Barta's bound for the XXZ model on a 16-site fragment of the face-centred cubic lattice

For 16 spins 1/2, H = Σ (−SᵢˣSⱼˣ − SᵢʸSⱼʸ + 2 SᵢᶻSⱼᶻ) over 35 bonds: 1–2, 1–5, 1–6, 1–8, 2–5, 2–7, 2–8, 3–4, 3–5, 3–10, 3–13, 4–7, 4–10, 4–12, 4–13, 4–14, 5–7, 5–8, 5–13, 6–8, 7–13, 7–14, 9–11, 9–12, 9–15, 9–16, 10–12, 10–13, 10–15, 11–16, 12–14, 12–15, 12–16, 13–14, 15–16. Bound the lowest energy E with total Sᶻ = 0, and the step from E to the lowest energy with Sᶻ = 1.

Bounds are rounded outwards (lower ones down, upper ones up) unless marked “about”, and the stars' minima are rounded down. Errors and the step's range come from the printed bounds.

Every exchange element is −1/2, though the graph has odd loops, so E ≥ min Hψ/ψ for any ψ > 0 on the 12,870 configurations with 8 spins down. If a counts antiparallel bonds, ψ = 1 has Hψ/ψ = 17.5 − 1.5a. As a is at most 27 and averages 35×2×8×8/(16×15) = 56/3, −23 ≤ E ≤ −10.500.

Take ψ = tᵃ with t = 1.32. Exchanging an antiparallel bond's spins adds −½t^(the change in a) to the diagonal energy. The worst configuration at 11 of the 21 values of a:
a | configurations | down spins of the worst | Hψ/ψ
27 | 2 | {1,3,7,8,11,12,13,15} | −9.5 − ½(11t⁻² + 6t⁻³ + 8t⁻⁴ + 2t⁻⁵) ≥ −15.529
25 | 26 | {1,3,4,7,8,11,12,15} | −7.5 − ½(t² + 2 + 2t⁻¹ + 14t⁻² + 6t⁻³) ≥ −15.451
23 | 296 | {2,3,4,6,7,11,12,15} | −5.5 − ½(t² + 2t + 8 + 2t⁻¹ + 7t⁻² + 3t⁻³) ≥ −15.110
21 | 1724 | {1,4,7,8,11,12,14,15} | −3.5 − ½(2t⁴ + t² + 4t + 4 + 2t⁻¹ + 8t⁻²) ≥ −15.101
19 | 2120 | {1,3,4,8,10,11,12,14} | −1.5 − ½(t⁵ + 2t³ + 5t² + t + 8 + 2t⁻²) ≥ −15.394
17 | 1644 | {1,3,5,8,10,11,13,15} | 0.5 − ½(2t⁵ + 2t⁴ + 2t³ + 3t² + 8) ≥ −15.457
15 | 704 | {1,4,6,8,10,12,14,15} | 2.5 − ½(4t⁴ + 4t³ + 7t²) ≥ −14.271
13 | 232 | {3…7,11,13,14} | 4.5 − ½(2t⁶ + 2t⁵ + 2t³ + 5t² + 2) ≥ −12.454
11 | 82 | {2,3,4,5,7,11,13,14} | 6.5 − ½(2t⁶ + t⁵ + 2t⁴ + 2t³ + 4t²) ≥ −9.615
9 | 30 | {1,2,5…9,11} | 8.5 − ½(2t⁶ + t⁵ + t⁴ + 2t³ + 2t² + 1) ≥ −4.854
7 | 4 | {1,2,5,6,7,8,13,14} | 10.5 − ½(2t⁶ + 2t⁵ + 3t²) ≥ −1.411
The other values of a give at least −15.457, so E ≥ −15.529. Raising t worsens the row a = 17, and lowering it a = 27. Numerically, those values of a hold 0.62% and 4.1% of the true state's weight.

For comparison, a star of d bonds with Sᶻ = m has its lowest level at −Δ/4 − ½√((d+1)²/4 + (Δ² − 1)m²) if |m| ≤ (d − 1)/2, where Δ = 2 is the zz coupling. Its polarized states, at Δd/4, lie higher. H is half the sum of the stars of 2, 4, 5 and 6 bonds around every site, with the minima −0.5 − ½√(1.5² + 3×0.5²), −0.5 − ½√(2.5² + 3×1.5²), −0.5 − ½√(3² + 3×2²) and −0.5 − ½√(3.5² + 3×2.5²), so E ≥ ½(−2×1.367 − 8×2.303 − 2×2.792 − 4×3.284) = −19.939.

The eigenvector certifies −13.83901 ≤ E ≤ −13.83900. Barta's and Rayleigh's bounds, each optimized, with parameters counted after symmetry and errors relative to that upper end:
  tᵃ (1 parameter): −15.509 (12%) and −13.448 (2.8%)
  a factor per bond (15 parameters, 0.2 s): −14.657 (5.9%) and −13.626 (1.5%)
  + pairs at distance 2 (30 parameters, 0.2 s): −14.458 (4.5%) and −13.772 (0.48%)
  + all pairs (43 parameters, 0.7 s): −14.257 (3.0%) and −13.825 (0.10%)
Rayleigh's best t is about 1.499, and at its unrounded value Barta's bound is about −26.3.

With 7 spins down, such functions give [−13.826, −13.25]. So by them alone the step lies between −13.826 + 13.825 = −0.001 and −13.25 + 14.257 = 1.007, which doesn't even show its sign. That sector's eigenvector certifies [−13.26613, −13.26612], and the two eigenvectors narrow the difference to [0.57287, 0.57289].